Weighted cluster bounds for the Hubbard model with exchange on the three-leg ladder at n = 5/6

Spin-½ electrons move on an infinite one-dimensional lattice with sites A, B and C in each cell. Each cell's bonds, with the far end's cell offset in brackets, are of three types:
  α (legs): A–A(1), C–C(1)
  β (legs): B–B(1)
  γ (rungs): A–B, B–C
Coordination numbers are 3 for A and C, and 4 for B.

  H = Σ_bonds [−t T_ij + J S_i·S_j] + Σ_sites U d_i,

with T_ij = Σ_σ (c†_iσ c_jσ + h.c.), n_i = n_i↑ + n_i↓, d_i = n_i↑ n_i↓ and S_i the spin at i. Here t = 1, J = 0.5 and U = 8. There are n = 5/6 electrons per site, or 5/2 per cell, and e is the ground-state energy per site. How well do clusters of 2 to 7 sites bound e from below?

Bounds are rounded outwards (lower ones down, upper ones up), and levels are rounded down unless marked “about”. Unless stated otherwise, gaps and percentages come from the printed numbers.

Single bonds. Sharing each site's terms equally among its bonds writes H − μ Σ n_i, with μ = −1.1, as a sum of two-site operators h.
  α, 2 per cell (1 = A, 2 = A): h = −T_12 + 0.5 S_1·S_2 + (8/3)(d_1 + d_2) + (11/30)(n_1 + n_2). With N = 0 to 4 electrons the lowest levels are 0, −19/30, −0.6334, 83/30 and 6.8.
  β, 1 per cell (1 = B, 2 = B): h = −T_12 + 0.5 S_1·S_2 + 2(d_1 + d_2) + 0.275(n_1 + n_2). The levels are 0, −0.725, 1.3625 − 0.0625√1385 ≥ −0.9635, 1.825 and 5.1.
  γ, 2 per cell (1 = A, 2 = B): h = −T_12 + 0.5 S_1·S_2 + (8/3) d_1 + 2 d_2 + (11/30) n_1 + 0.275 n_2. The levels are 0, −0.6803, −0.8051, 2.2263 and 5.95.
A cell has ⟨Σ n_i⟩ = 2.5, so e ≥ [2 × (−0.6334) − 0.9635 + 2 × (−0.8051) − 1.1 × 2.5]/3 ≥ −2.1969.

Upper bounds come from trial states. Uncorrelated sites, filled at random so as to minimize just the on-site terms, have energy 0. A Hartree–Fock state in a quadrupled cell (local spins up to 0.46, hardly any net spin, densities that differ by up to 0.51 on equivalent sites) gives e ≤ −0.6643. Matrix-product states of bond dimension 16, 40 and 100 give e ≤ −0.7793, −0.8355 and −0.8626. A gap is the distance from a lower bound to −0.8626, relative to the energy 0.8626 gained over the uncorrelated sites.

Anderson's clusters. Averaging a ground state over the lattice's symmetries keeps its energy and gives equivalent terms equal means. The equivalent sites are A ~ C. So if a cluster operator h has the same total coefficient, for each type of term, as one cell of H − μ Σ n_i, then 3e − 2.5μ = ⟨h⟩, which is at least the lowest level λ of h over all sectors of particle number and Sᶻ. Each bound has its own best μ, and a cluster's means refer to a mixture of the lowest states of h with the right density. Several clusters (I, II, …) may share h, and then their λ add. In equal sharing, each of them counts once for every symmetric copy that it has per cell. The table gives the lower bound on e when each total is shared equally, and when the shares are optimized. Sites are named by position, so B1 is site B of cell 1.
row | sites | shape | bonds | largest sector | equal weights | optimized | gap | seconds
(a) | A0 B0 A1; A0 B0 B1 | path; path | 1α 1γ; 1β 1γ | 9 | −1.8028 | −1.7162 | 99% | 0.1
(b) | A0 B0 A1 B1 | 4-ring | 1α 1β 2γ | 36 | −1.3403 | −1.3403 | 55% | <0.1
(c) | A0 B0 C0 A1 B1 | 4-ring, one dangling site | 1α 1β 3γ | 100 | −1.5488 | −1.3373 | 55% | 0.3
(d) | A0 B0 A1 B1 A2 | 4-ring, one dangling site | 2α 1β 2γ | 100 | −1.2328 | −1.1931 | 38% | 0.2
(e) | A0 B0 C0 A1 B1 C1 | two 4-rings | 2α 1β 4γ | 400 | −1.3176 | −1.3176 | 53% | 0.2
(f) | A0 A1 B1 A2 B2 A3 | 4-ring, two dangling sites | 3α 1β 2γ | 400 | −1.2658 | −1.1554 | 34% | 0.4
(g) | A0 B0 C0 A1 B1 C1 B2 | two 4-rings, one dangling site | 2α 2β 4γ | 1225 | −1.2875 | −1.2526 | 45% | 1
(h) | A0 B0 A1 B1 C1 A2 B2 | two 4-rings, one dangling site | 2α 2β 4γ | 1225 | −1.2162 | −1.0803 | 25% | 1
With equal weights (c), (e), (f) and (g) each lose to some smaller cluster. Optimized, (d) with 5 sites beats every equal-weight row. At equal size, optimized (f) beats (e) despite having fewer bonds.

Number the sites as listed, from 1. Row (a) has bonds α 13, γ 12 in I and β 23, γ 12 in II. Its optimized weights, at μ = 1.04, round to
  h on I = −2 T_13 − 1.37 T_12 + S_1·S_3 + 0.61 S_1·S_2 + 9.14 d_1 + 5.43 d_3 + 2.31 d_2 − 1.06 n_1 − 0.61 n_3 − 0.64 n_2.
  h on II = −T_23 − 0.63 T_12 + 0.5 S_2·S_3 + 0.39 S_1·S_2 + 1.43 d_1 + 3.35 d_2 + 2.34 d_3 − 0.41 n_1 − 0.17 n_2 − 0.23 n_3.
With 0, 1, 2, … electrons the lowest levels are about 0.00, −3.27, −5.328, −5.327, −3.42, 3.03, 12.26 on I; 0.00, −1.41, −2.422, −2.421, −1.34, 1.62, 5.50 on II. The proved minima give e ≥ [−5.3280 − 2.4219 + 1.04 × 2.5]/3 ≥ −1.7167. A separate certificate, not shown, has less rounded coefficients, and its own minima over all particle numbers give −1.7162.

Row (d) has bonds α 13 35, β 24, γ 12 34. Its optimized weights, at μ = 0.84, round to
  h = −1.11 T_13 − 0.89 T_35 − T_24 − 0.85 T_12 − 1.15 T_34 + 0.32 S_1·S_3 + 0.68 S_3·S_5 + 0.5 S_2·S_4 + 0.19 S_1·S_2 + 0.81 S_3·S_4 + 5.1 d_1 + 7.85 d_3 + 3.05 d_5 + 4.02 d_2 + 3.98 d_4 − 0.77 n_1 − 0.57 n_3 − 0.34 n_5 − 0.48 n_2 − 0.36 n_4.
The levels are about 0.00, −2.73, −4.95, −5.58, −5.681, −5.677, −2.76, 1.00, 4.85, 10.85, 18.96. The proved minimum gives e ≥ [−5.6810 + 0.84 × 2.5]/3 ≥ −1.1937. A separate certificate with less rounded coefficients gives −1.1931.

Row (f) has bonds α 12 24 46, β 35, γ 23 45. Its optimized weights, at μ = 0.78, round to
  h = −0.76(T_12 + T_46)/2 − 1.24 T_24 − T_35 − 2(T_23 + T_45)/2 + 0.75(S_1·S_2 + S_4·S_6)/2 + 0.25 S_2·S_4 + 0.5 S_3·S_5 + (S_2·S_3 + S_4·S_5)/2 + 2.32(d_1 + d_6)/2 + 13.68(d_2 + d_4)/2 + 8(d_3 + d_5)/2 − 0.17(n_1 + n_6)/2 − 1.39(n_2 + n_4)/2 − 0.78(n_3 + n_5)/2.
The levels are about 0.00, −2.73, −4.89, −5.14, −5.414, −5.416, −5.418, −4.15, −2.96, 1.01, 5.04, 11.59, 19.32. The proved minimum gives e ≥ [−5.4184 + 0.78 × 2.5]/3 ≥ −1.1562. A separate certificate with less rounded coefficients gives −1.1554.

Row (h) has bonds α 13 36, β 24 47, γ 12 34 45 67. In its certificate, at μ = 0.83, h is the sum over rows of the coefficient times the average of the operators.
operators | equal share | mean at equal shares (uncertified) | optimized coefficient, rounded
T_ij on γ bonds, total −2:
  T_12, T_67 | 1/2 | 0.79 | −0.82
  T_34 | 1/4 | 0.18 | −1.05
  T_45 | 1/4 | 1.01 | −0.13
d_i on A and C, total 16:
  d_1, d_6 | 1/2 | 0.05 | 7.54
  d_3 | 1/4 | 0.07 | 8.13
  d_5 | 1/4 | 0.01 | 0.33
d_i on B, total 8:
  d_2, d_7 | 2/3 | 0.03 | 3.7
  d_4 | 1/3 | 0.06 | 4.3
S_i·S_j on γ bonds, total 1:
  S_1·S_2, S_6·S_7 | 1/2 | −0.22 | 0.24
  S_3·S_4 | 1/4 | −0.02 | 0.63
  S_4·S_5 | 1/4 | −0.40 | 0.13
n_i on A and C, total −1.66:
  n_1, n_6 | 1/2 | 0.84 | −0.75
  n_3 | 1/4 | 0.87 | −0.87
  n_5 | 1/4 | 0.82 | −0.04
n_i on B, total −0.83:
  n_2, n_7 | 2/3 | 0.80 | −0.34
  n_4 | 1/3 | 0.84 | −0.49
The terms that leave no choice add −2(T_13 + T_36)/2 − (T_24 + T_47)/2 + (S_1·S_3 + S_3·S_6)/2 + 0.5(S_2·S_4 + S_4·S_7)/2.
The levels are about 0.00, −2.53, −4.38, −4.92, −5.25, −5.317, −5.316, −5.293, −4.99, −3.12, −1.03, 2.31, 5.76, 11.04, 19.02. The proved minimum gives e ≥ [−5.3171 + 0.83 × 2.5]/3 = −1.0807. A separate certificate with less rounded coefficients gives −1.0803. Equal weights let ⟨T_45⟩ exceed ⟨T_34⟩ by 0.83, and the optimum brings both to about 0.59.

Reweighting (h) gains 0.1359, or 38% of its gap at equal weights. By the unrounded bounds of separate runs, reweighting only T_ij gives 39% of that gain, only S_i·S_j gives 37%, only d_i gives 17% and only n_i gives 1%. Reweighting all but T_ij gives 63%, all but S_i·S_j gives 95%, all but d_i gives 55% and all but n_i gives 83%.

The gap 0.2177 of (h) splits among the terms of H by the difference of their uncertified means:
term | coefficient per site | mean in the bound | in the best trial state | part of the gap
T_ij on α bonds | −2/3 | 0.85229 | 0.58049 | 0.1812
T_ij on β bonds | −1/3 | 0.70447 | 0.48920 | 0.0718
T_ij on γ bonds | −2/3 | 0.58757 | 0.56092 | 0.0178
d_i on A and C | 16/3 | 0.03654 | 0.02718 | −0.0499
d_i on B | 8/3 | 0.03914 | 0.03053 | −0.0230
S_i·S_j on α bonds | 1/3 | −0.28038 | −0.21995 | 0.0201
S_i·S_j on β bonds | 1/6 | −0.21578 | −0.15304 | 0.0105
S_i·S_j on γ bonds | 1/3 | −0.16605 | −0.19879 | −0.0109
These approximate parts add up to 0.2176.

Result: −1.0803 ≤ e ≤ −0.8626, a gap of 25%. The lower bound comes from the separate certificate for row (h). The best mean-field energy found, −0.6643, is too high by 0.1983 to 0.4160.